Quantum free energy of two coupled double wells at T = 1/3

With ħ and Boltzmann's constant 1, H = (p_x² + p_y²)/2 + V on the whole plane, and V = −x² − xy − y² + (1/4)x⁴ + (1/4)y⁴. Bound F = −T ln Z, where Z = tr e^(−H/T).

Bounds are rounded outwards (lower ones down, upper ones up), and the gaps between them come from the printed numbers, unless stated otherwise.

Take a Gaussian state centred at (77/50, 77/50) with covariances [11/50, 1/50; 1/50, 11/50] in position and [55/48, −5/48; −5/48, 55/48] in momentum. By Wick, ⟨x⁴⟩ ≈ 8.9002, ⟨y⁴⟩ ≈ 8.9002, ⟨x²⟩ ≈ 2.5916, ⟨xy⟩ ≈ 2.3916 and ⟨y²⟩ ≈ 2.5916, so ⟨H⟩ ≈ 1.14583 + 2.22505 + 2.22505 − 2.59160 − 2.39160 − 2.59160 ≈ −1.97887. The covariances' product has eigenvalues (n + ½)² = 1/4, 1/4, and those Bose occupations give the entropy S = Σ[(n + 1)ln(n + 1) − n ln n] = 0. Any state has ⟨H⟩ − TS ≥ F (Gibbs–Bogoliubov), so F ≤ −1.9788.

Oscillator states |n,m⟩ of frequencies 22/9 and 22/9 about (14/9, 14/9) have ⟨H⟩ ≈ 0.062758n² + 0.062758m² + 2.3607n + 2.3607m − 1.9709, whose lowest values are −1.971, 0.453, 0.453, 2.876, 3.002, 3.002. By Peierls's inequality their Boltzmann factors sum to at most Z, so all those with n, m ≤ 17 together give F ≤ −1.9713.

From below, V = (8/15)x² − xy + (8/15)y² − 1058/225 + P with P = (1/4)(x² − 46/15)² + (1/4)(y² − 46/15)² ≥ 0. Dropping P lowers every level, and leaves a harmonic well with floor −1058/225, Hessian [16/15, −1; −1, 16/15] and ω² = 1/15, 31/15. The floor plus Σ T ln(2 sinh(ω/2T)), about −4.70222 − 0.07685 + 0.71430, gives F ≥ −4.0648.

Golden–Thompson, tr e^(A+B) ≤ tr e^A e^B, puts F above its classical value: Z ≤ (T/2π) ∫e^(−V/T). The first factor is 0.05305, and interval arithmetic puts the integral at most 461487, so F ≥ −3.3686.

Jensen's inequality for paths about their centroid (Feynman–Hibbs) smears V with variance 1/(12T) = 1/4 into (1/4)x⁴ + (1/4)y⁴ − (5/8)x² − xy − (5/8)y² − 13/32. The same formula then bounds Z from below, with an integral of at least 5657.9, so F ≤ −1.9014.

Another split, picked for its gap in a larger basis, is V = (5/4)x² − xy + (5/4)y² − 81/8 + P with P = (1/4)(x² − 9/2)² + (1/4)(y² − 9/2)². Now keep P, and let Π project on the harmonic well's states of few quanta. The levels of ΠHΠ bound F from above. Replacing P by the smaller PΠ(ΠPΠ)⁻¹ΠP (Bazley–Fox) bounds it from below, and changes only finitely many harmonic levels, so the rest sum exactly. Gaps are relative to the estimated mean energy above V's minimum, Δ ≈ 2.49.
quanta | states | F ≥ | F ≤ | gap/Δ | time
1 | 3 | −6.229 | −0.152 | 244% | <0.01 s
2 | 6 | −5.104 | −0.943 | 167% | <0.01 s
4 | 15 | −3.139 | −1.846 | 52% | <0.01 s
6 | 28 | −2.322 | −2.178 | 5.8% | <0.01 s
8 | 45 | −2.275 | −2.230 | 1.8% | 0.01 s
12 | 91 | −2.2569 | −2.2547 | 0.088% | 0.03 s
16 | 153 | −2.256241 | −2.256142 | 0.0040% | 0.08 s
22 | 276 | −2.2562137 | −2.2562121 | 6.4×10⁻⁵% | 0.3 s
30 | 496 | −2.2562133 | −2.2562131 | 8.0×10⁻⁶% | 1 s
With 91 states the first levels lie in [−2.027, −2.024], [−2.022, −2.018], [−0.343, −0.338], [−0.11, −0.08], [0.160, 0.163], [0.290, 0.293]. With the first split, 45 states would leave an unrounded gap of 41% of Δ. That split's harmonic bound beats the first row's lower bound.

These are the bounds on F over a range of temperatures, with each simple method's parameters chosen anew.
T | harmonic: F ≥ | classical: F ≥ | 496 states | Gaussian: F ≤ | Peierls: F ≤ | Hibbs: F ≤
2/3 | −4.649 | −3.208 | [−2.563, −2.562] | −2.018 | −2.006 | −2.486
1/3 | −4.065 | −3.369 | [−2.257, −2.256] | −1.978 | −1.971 | −1.901
1/6 | −3.865 | −3.700 | [−2.139, −2.138] | −1.978 | −1.970 | −1.056
1/12 | −3.796 | −3.984 | [−2.081, −2.080] | −1.978 | −1.971 | −0.117